Error bounds on the quadrupole moment Θ_zz of carbon disulfide

Carbon disulfide, CS₂, is linear, in the order S–C–S along z. It has S–C = 1.56 Å. Ĥ is the Coulomb Hamiltonian of 12 electrons (26 more are frozen) in 10 orbitals: 6σg² 5σu² 2πu⁴ 2πg⁴ of Hartree–Fock (RHF) in cc-pVDZ, and the 4 virtual combinations closest to the STO-3G space. Its rounded integrals define a finite-basis problem, not the continuum one. Energies are in mEh, with totals counted from E(RHF) = −832.926 Eh. The Fock levels are 6σg −678 (83% on S), 5σu −580 (77% on S), 2πu −524 (57% on S), 2πg −372 (100% on S), 3πu 152 (56% on C), 7σg 371 (62% on S) and 6σu 696 (57% on S). Percentages are uncertified weights of orbitals on sets of like atoms and, below, of vectors in excitations i → a of the RHF determinant (only the largest are listed).

ψ is the lowest of 1844 ¹Ag states (in D₂h), and A is the quadrupole moment Θ_zz, ½Σq(3z² − r²) over all charges q, about the centre of nuclear charge (in ea₀²). Operators are projected on these states. Enclose ⟨A⟩ in ψ from the means E, a and standard deviations σ, Δ of Ĥ, A in trial states φ: configuration interaction with at most a given number of unpaired electrons, the seniority. A sharp floor under the second level may be used. Bounds are rounded outwards. Widths are taken from the printed bounds; other table entries, intermediate steps and diagnostics use unrounded values.

As an exception, ratios quoted in the text come from the printed numbers. Bounds on sin θ are rounded up, and the worst-case cos θ down.

The one-electron matrix of A has the rounded eigenvalues −14.8, −13.86, −7.69 (×2), −7.41 (×2), −2.63, −2.32, 0.59 (×2), and the nuclei and frozen electrons add 88.93. Filling the unrounded ones from either end with 6 pairs gives A₋ = −28.9 ≤ A ≤ A₊ = 51.8. Shell by shell, RHF gives 88.927 (nuclei and frozen electrons) − 2×11.442 (6σg) − 2×11.065 (5σu) − 4×3.063 (2πu) − 4×7.414 (2πg) ≈ 2.01. The determinant's Δ² = 4×4.11² (2πu → 3πu) + 2×5.44² (6σg → 7σg) + 2×4.95² (5σu → 6σu) ≈ 13.3², and its σ² = 382² is 25% 2πu² → 3πu², 20% 5σu 2πu → 3πu 6σu and 15% 2πg² → 3πu². The second ¹Ag level (85% 2πu → 3πu), rounded down, is β = 245. A verified Cholesky factorization of Ĥ − β plus a rank-one term proves that only ψ lies below it (this step needs the whole matrix, and is not timed below).

Write ψ = φ cos θ + χ sin θ, with χ ⊥ φ. Any admixture of levels above β adds to the spread of φ's energy, so (Temple, Eckart) tan θ ≤ σ/(β − E), which for seniority 0 is 290.6/(245 + 39.6): at worst, sin θ = 0.7145 and cos θ = 0.6996. If B ⪰ 0 has mean b in φ, Cauchy–Schwarz gives ⟨B⟩ ≥ ⟨ψ|B|φ⟩²/b ≥ (b cos θ − Δ sin θ)²/b for a positive bracket (Weinhold). Here a = 2.11 and Δ = 12.51. For B = A + 28.9 the bracket is 31.01×0.6996 − 12.51×0.7145 = 12.76, so ⟨A⟩ ≥ −28.9 + 12.76²/31.01 ≈ −23.7. For B = 51.8 − A the bracket is 49.69×0.6996 − 12.51×0.7145 = 25.82, so ⟨A⟩ ≤ 51.8 − 25.82²/49.69 ≈ 38.4.

The same steps for each trial state, with the milliseconds taken to find it, give:
φ | dimension | ms | E | σ | a | Δ | sin θ ≤ | lower | upper
RHF | 1 | <0.1 | 0.0 | 382 | 2.01 | 13.3 | 0.842 | −28.0 | 46.9
seniority 0 | 210 | 2 | −39.6 | 291 | 2.11 | 12.5 | 0.715 | −23.7 | 38.4
seniority 2 | 434 | 9 | −41.1 | 291 | 2.51 | 12.4 | 0.714 | −23.5 | 38.5
seniority 4 | 1214 | 150 | −101.9 | 59.3 | 2.96 | 10.8 | 0.169 | −1.5 | 7.9
seniority 6 | 1774 | 460 | −103.0 | 33.9 | 2.87 | 10.7 | 0.0969 | 0.5 | 5.4

Every interval contains the RHF value, 2.01, so the direction of the correlation shift is not decided. ⟨A⟩ is positive, as seniority 6 is the first to prove. The width at seniority 6 is 5.6 times 0.874, the distance from RHF's 2.005 to the uncertified true 2.879.

Diagonalization (uncertified) gives E₀ = −103.42 and ⟨A⟩ = 2.879, and locates the slack. For some of the trial states, the table compares the bound on sin θ that an exact E₀ would allow with the true value, and then shows what the error χ is made of and how much it changes ⟨A⟩:
φ | E − E₀ | Eckart's √((E − E₀)/(β − E₀)) | true sin θ | χ | unsigned cosine of χ and (A − a)φ | linear term, sin 2θ ⟨χ, Aφ⟩ | ⟨A⟩ − a
seniority 0 | 64 | 0.43 | 0.24 | 84% doubles | 0.15 | 0.84 | 0.77
seniority 2 | 62 | 0.43 | 0.23 | 90% doubles | 0.066 | 0.37 | 0.37
seniority 4 | 1.6 | 0.067 | 0.029 | 63% triples | 0.13 | −0.083 | −0.077
seniority 6 | 0.41 | 0.035 | 0.012 | 88% quadruples | 0.046 | 0.012 | 0.013

At seniority 2, the bound on sin θ is 3.1 times the truth: it allows for an error only 348 above E₀, while the root-mean-square excitation is 1300. For seniority 2, (A − a)φ is 96% singles and χ mainly doubles, and taking the two as parallel overstates the linear term 15-fold.

With seniority 6's sin θ ≤ 0.0969, other observables are bounded too:
observable | range | RHF | a | Δ | lower | upper
number of promoted electrons, the total occupation of the orbitals that RHF leaves empty | [0, 8] | 0 | 0.17 | 0.578 | 0.07 | 0.36
inverse-distance sum at S, Σ1/r over the active electrons, with r measured from the S nucleus, averaged over the 2 such atoms (in a₀⁻¹) | [4.487, 5.375] | 4.786 | 4.781 | 0.118 | 4.755 | 4.809

Varying S–C, with new orbitals, seniority 6 gives:
S–C | β − E | σ | sin θ ≤ | range | a | Δ | lower | upper
1.40 Å | 443 | 27.1 | 0.0611 | [−26.5, 43.7] | 1.3 | 9.41 | 0.0 | 2.6
1.56 Å | 348 | 33.9 | 0.0969 | [−28.9, 51.8] | 2.9 | 10.7 | 0.5 | 5.4
1.80 Å | 243 | 44.4 | 0.180 | [−34.8, 63.1] | 4.9 | 12.7 | −0.8 | 11.2
2.10 Å | 150 | 48.1 | 0.305 | [−47, 79] | 6 | 14.9 | −8 | 22
2.50 Å | 60 | 31.2 | 0.460 | [−69, 102] | 5 | 16.7 | −24 | 39